Is there a gap in a qutrit chain with the moves 01 ↔ 10, 11 ↔ 12 and 21 ↔ 22?

Each site of an infinite chain has the states |0⟩, |1⟩, |2⟩, and H = Σhᵢ, where hᵢ acts on 2 consecutive sites as P₁ + P₂ + P₃, with orthogonal projectors on
P₁: |01⟩ − |10⟩
P₂: 2|11⟩ − |12⟩
P₃: |21⟩ + 2|22⟩
Bound Δ, the infimum of the positive spectrum over all finite defects and domain walls between zero-energy states.

Lower bounds on the levels εₘ are rounded down.

The moves conserve the count N(1) + N(2). Up to period 3, the repeating patterns on which no term acts are 0, 02 and 002.

On 3 sites, h₁+h₂ splits the strings on which it acts into connected classes:
001 010 100: [[1,−1,0], [−1,2,−1], [0,−1,1]]/2, eigenvalues 0, 1/2, 3/2
011 012 101 102 110 120: [[13,−4,−5,0,0,0], [−4,7,0,−5,0,0], [−5,0,10,0,−5,0], [0,−5,0,5,0,0], [0,0,−5,0,13,−4], [0,0,0,0,−4,2]]/10, characteristic polynomial x(2x − 1)(x − 1)(2x − 3)(10x² − 20x + 1), eigenvalues 0, (10 − 3√10)/10, 1/2, 1, 3/2, …
021 022: [[1,2], [2,4]]/5, eigenvalues 0, 1
111 112 121 122 (and 1 more with this spectrum): [[8,−2,−2,0], [−2,5,0,−2], [−2,0,2,2], [0,−2,2,5]]/5, characteristic polynomial (5x² − 10x + 4)(5x² − 10x + 1), eigenvalues (5 − 2√5)/5, (5 − √5)/5, (5 + √5)/5, (5 + 2√5)/5
201 210 220: [[5,−5,0], [−5,7,4], [0,4,8]]/10, characteristic polynomial x(10x² − 20x + 9), eigenvalues 0, (10 − √10)/10, (10 + √10)/10

Lower bounds. Let εₘ be the least nonzero level of m consecutive terms with open ends. Terms more than 1 apart commute, so their products are ≥ 0, and ‖h‖ ≤ 1. Squaring the block and adding its translates, as Knabe did, then gives Δ ≥ (mεₘ − 1)/(m − 1), which no length below makes positive. A semidefinite program also looks for a γ for which H² − γH splits into positive m-term pieces and positive distant products, so Δ ≥ γ.
m | largest matrix | εₘ ≥ | in the class of | unknowns in the program | γ | seconds
2 | 6 | 0.0513 | 011 | 3 | fails (≈ −0.89) | 0.02
3 | 16 | 0.0127 | 2011 | 42 | fails (≈ −0.15) | 0.06
4 | 40 | 0.00554 | 20011 | 356 | fails (≈ −0.067) | 0.2
5 | 120 | 0.00304 | 200011 | – | not run | 0.05
6 | 336 | 0.00190 | 2000011 | – | not run | 0.3

Upper bounds. H maps a finite defect in such patterns only to other shapes and positions of it, and any positive level among these is at least Δ (z is the Bloch phase per step, tried at ±1). A search of hundreds of defects for low levels gave this example:
- …000 1 000… only hops, in steps of 1. On it 2H = 2 − z − z⁻¹. Its rank is 0 at z = 1 but 1 at z = −1. So a band rises continuously from zero, as about 0.50 times the squared change in wave number.

Hence Δ = 0, and no block of any length could give a positive bound.